Density-matrix bounds for the bromomethyl anion (H₂CBr⁻) along its umbrella motion at C, (6e, 6o)

The model geometry is Cs, with these bond lengths in Å: C–Br 2.11; each C–H 1.12. Angles: H1–C–H2 100°, H1–C–Br 96°. The three bonds of C make equal angles θ with a plane through it, and are tilted rigidly, at fixed azimuths, to θ = 0°, 10°, 15°, 20°, 25° and 30°. At each point H is the Coulomb Hamiltonian of 6 electrons in the 6 natural orbitals of a ¹A′ CASSCF/cc-pVDZ solution, with 19 inner orbitals (14 a′, 5 a″) kept full. This finite model is defined by its integrals in double precision, and its lower bounds say nothing about the continuum.

Orbitals at 30° (Cs labels; main atomic weights):
1 (a′): σ(C–H); H 1s 45%, C 2p 44%
2 (a″): σ(C–H); C 2p 51%, H 1s 49%
3 (a′): σ(C–Br); Br 4p 71%, C 2p 27%
4 (a′): σ*(C–Br); C 2p 54%, Br 4p 24%
5 (a′): σ*(C–H); H 1s 44%, C 2p 32%
6 (a″): σ*(C–H); H 1s 46%, C 2p 42%, non-valence 12%

E(θ) is H's lowest singlet eigenvalue, in millihartree (mEh) from −2611.346 hartree. The correlation energy will mean its depth below the restricted Hartree–Fock solution of H that is reached from Φ, the closed-shell determinant of these orbitals with most weight in that state. How do the lower bounds hold up along this path, and do MP2 or coupled cluster fall below them?

Energy bounds are rounded outwards (lower ones down, upper ones up), and MP2, CCSD and CCSD(T) energies towards E. The bounds' gaps, and the percentages that follow, come from the printed numbers.

⟨H⟩ is linear in the one- and two-electron density matrices (the moments), so its minimum under conditions that every state obeys is a lower bound, here certified in interval arithmetic. The minimizing moments are called the optimum. With annihilators a, occupations n = a†a and their total N, ⟨B†B⟩ ≥ 0 for any linear combination B of monomials aa (D), a†a† (Q) or a†a (G). For aaa (T1) or a†aa (T2), the three-electron terms cancel in ⟨B†B + BB†⟩ ≥ 0. The moments are spin-invariant, and obey the sum rules ⟨X(N − 6)⟩ = ⟨XS_z⟩ = 0 for X = 1 or a†a.

Full CI gives the trial state Ψ (¹A′), which is numerically exact, so the gaps below are the lower bounds' own slack.
θ | natural occupations | weight of Φ | correlation energy | E ≤
0° | 1.98 1.97 1.96 0.04 0.02 0.02 | 0.96 | 57.0 | −9.148
10° | 1.98 1.98 1.96 0.04 0.02 0.02 | 0.96 | 58.8 | −24.719
15° | 1.98 1.98 1.97 0.04 0.02 0.02 | 0.96 | 58.2 | −36.823
20° | 1.98 1.98 1.97 0.04 0.02 0.02 | 0.96 | 57.5 | −47.682
25° | 1.98 1.98 1.97 0.03 0.02 0.02 | 0.96 | 56.9 | −54.980
30° | 1.98 1.98 1.97 0.03 0.02 0.02 | 0.96 | 56.7 | −56.897

Lower bounds, with each gap as a share of the correlation energy:
θ | DQ | DQG | DQG+T1 | DQG+T1+T2
0° | −156.7 (259%) | −15.49 (11%) | −10.131 (1.7%) | −9.262 (0.20%)
10° | −203.7 (304%) | −28.61 (6.6%) | −25.587 (1.5%) | −24.836 (0.20%)
15° | −212.3 (302%) | −40.43 (6.2%) | −37.652 (1.4%) | −36.933 (0.19%)
20° | −221.3 (302%) | −51.07 (5.9%) | −48.484 (1.4%) | −47.789 (0.19%)
25° | −228.6 (305%) | −58.23 (5.7%) | −55.769 (1.4%) | −55.085 (0.18%)
30° | −232.7 (310%) | −60.06 (5.6%) | −57.690 (1.4%) | −57.003 (0.19%)
mean seconds | 0.04 | 0.09 | 0.2 | 0.6

Next is the DQG optimum, uncertified. An eigenvalue is the least value of a condition's mean square over B with coefficients of norm 1 (– if above −10⁻⁵).
θ | DQG gap | largest difference from Ψ's occupations | T1 eigenvalue | T2 eigenvalue | gap closed by T1
0° | 6.342 | 0.0039 | −0.0067 | −0.010 | 85%
10° | 3.891 | 0.0036 | −0.0037 | −0.0057 | 78%
15° | 3.607 | 0.0035 | −0.0036 | −0.0054 | 77%
20° | 3.388 | 0.0032 | −0.0035 | −0.0051 | 76%
25° | 3.25 | 0.0029 | −0.0035 | −0.0048 | 76%
30° | 3.163 | 0.0031 | −0.0035 | −0.0047 | 75%

At 0°, where the DQG gap is largest in mEh, Ψ has the leading weights |222000⟩ 0.961, |220200⟩ 0.014, |112011⟩ 0.0056 (digits are occupations of that point's natural orbitals, in order). The DQG optimum violates T2, for example on orbitals 1, 2 [σ(C–H)], 4 [σ*(C–Br)] and 6 [σ*(C–H)]. Take B₁ = a†₂↓a₄↓a₁↑ and B₂ = a†₂↓a₆↓a₁↑ (braces are anticommutators).
rounded mean of | Ψ | DQG
{B₁†, B₁} = n₁↑(1−n₂↓)n₄↓ + (1−n₁↑)n₂↓(1−n₄↓) = n₂↓ − n₁↑n₂↓ + n₁↑n₄↓ − n₂↓n₄↓ | 0.0056 | 0.0035
{B₂†, B₂} = n₁↑(1−n₂↓)n₆↓ + (1−n₁↑)n₂↓(1−n₆↓) | 0.0043 | 0.0012
{B₁†, B₂} = [n₁↑(1−n₂↓) − (1−n₁↑)n₂↓]a†₄↓a₆↓ = (n₁↑ − n₂↓)a†₄↓a₆↓ | −0.0012 | −0.0041
In the last column the cross term's size exceeds the Cauchy–Schwarz limit √(0.0035×0.0012) = 0.0020. For B = B₁ + B₂, ⟨B†B + BB†⟩ = 0.0035 + 0.0012 − 2×0.0041 = −0.0035, against 0.0075 in Ψ. Alone, this 2×2 block gives E ≥ −15.41, closing 1.3% of the gap.

That optimum also violates T1, for example on orbitals 2 [σ(C–H)], 3 [σ(C–Br)] and 4 [σ*(C–Br)]. Take B₁ = a₄↑a₃↑a₂↓ and B₂ = a₄↓a₃↑a₂↑.
rounded mean of | Ψ | DQG
{B₁†, B₁} = n₂↓n₃↑n₄↑ + (1−n₂↓)(1−n₃↑)(1−n₄↑) = 1 − n₂↓ − n₃↑ − n₄↑ + n₂↓n₃↑ + n₂↓n₄↑ + n₃↑n₄↑ | 0.0014 | 0.0004
{B₂†, B₂} = n₂↑n₃↑n₄↓ + (1−n₂↑)(1−n₃↑)(1−n₄↓) | 0.0022 | −0.0005
{B₁†, B₂} = [n₃↑ + (1−n₃↑)]a†₂↓a†₄↑a₄↓a₂↑ = a†₂↓a†₄↑a₄↓a₂↑ | 0.0005 | 0.0017
The last column's −0.0005 for B₂ is already impossible, and the cross term makes it worse. For B = B₁ − B₂, ⟨B†B + BB†⟩ = 0.0004 − 0.0005 − 2×0.0017 = −0.0035, against 0.0026 in Ψ. Alone, this 2×2 block gives E ≥ −15.42, closing 1.1% of the gap.

At 30°, Ψ has the leading weights |222000⟩ 0.962, |220200⟩ 0.011, |112011⟩ 0.0074. The DQG optimum violates T2, for example on orbitals 1, 2 [σ(C–H)] and 6 [σ*(C–H)]. Take B₁ = a†₂↓a₆↑a₁↑ and B₂ = a†₁↓a₆↑a₂↑.
rounded mean of | Ψ | DQG
{B₁†, B₁} = n₁↑(1−n₂↓)n₆↑ + (1−n₁↑)n₂↓(1−n₆↑) = n₂↓ − n₁↑n₂↓ + n₁↑n₆↑ − n₂↓n₆↑ | 0.0110 | 0.0129
{B₂†, B₂} = (1−n₁↓)n₂↑n₆↑ + n₁↓(1−n₂↑)(1−n₆↑) | 0.0022 | −0.0003
{B₁†, B₂} = −[n₆↑ + (1−n₆↑)]a†₁↑a†₁↓a₂↓a₂↑ = −a†₁↑a†₁↓a₂↓a₂↑ | −0.0044 | −0.0050
The last column's −0.0003 for B₂ is already impossible, and the cross term makes it worse. For B = B₁ + 2B₂, ⟨B†B + BB†⟩ = 0.0129 − 4×0.0003 − 4×0.0050 = −0.0083, against 0.0022 in Ψ. Alone, this 2×2 block gives E ≥ −59.95, closing 3.5% of the gap.

That optimum also violates T1, for example on orbitals 2 [σ(C–H)] and 5, 6 [σ*(C–H)]. Take B₁ = a₅↓a₅↑a₂↑ and B₂ = a₆↓a₆↑a₂↑.
rounded mean of | Ψ | DQG
{B₁†, B₁} = n₂↑n₅↑n₅↓ + (1−n₂↑)(1−n₅↑)(1−n₅↓) = 1 − n₂↑ − n₅↑ − n₅↓ + n₂↑n₅↑ + n₂↑n₅↓ + n₅↑n₅↓ | 0.0109 | 0.0117
{B₂†, B₂} = n₂↑n₆↑n₆↓ + (1−n₂↑)(1−n₆↑)(1−n₆↓) | 0.0021 | −0.0002
{B₁†, B₂} = [n₂↑ + (1−n₂↑)]a†₅↑a†₅↓a₆↓a₆↑ = a†₅↑a†₅↓a₆↓a₆↑ | 0.0039 | 0.0041
The last column's −0.0002 for B₂ is already impossible, and the cross term makes it worse. For B = B₁ − 2B₂, ⟨B†B + BB†⟩ = 0.0117 − 4×0.0002 − 4×0.0041 = −0.0055, against 0.0037 in Ψ. Alone, this 2×2 block gives E ≥ −60.02, closing 1.3% of the gap.

MP2, CCSD (iterated from the CISD amplitudes) and CCSD(T) are floating-point values for the same H, on the restricted Hartree–Fock solution that Φ relaxes to.
θ | HOMO–LUMO gap (hartree) | MP2 | CCSD | CCSD(T)
0° | 0.69 | 6.5 | −8.64 | −9.026
10° | 0.70 | −9.8 | −24.17 | −24.598
15° | 0.71 | −22.0 | −36.29 | −36.715
20° | 0.71 | −33.1 | −47.16 | −47.584
25° | 0.71 | −40.6 | −54.45 | −54.886
30° | 0.70 | −42.6 | −56.35 | −56.804
All the values shown lie above the upper bounds, and so above E.

One point's lower bound and another's upper bound enclose E(0°) − E(30°), which the trial energies put at 47.749.
conditions | at least | at most | width over that
DQG | −15.49 − (−56.897) = 41.407 | −9.148 − (−60.06) = 50.912 | 20%
DQG+T1 | −10.131 − (−56.897) = 46.766 | −9.148 − (−57.690) = 48.542 | 3.7%
DQG+T1+T2 | −9.262 − (−56.897) = 47.635 | −9.148 − (−57.003) = 47.855 | 0.46%
DQG+T1 proves that 30° is the lowest of these points in this orbital space, whereas DQG cannot rule out 25°.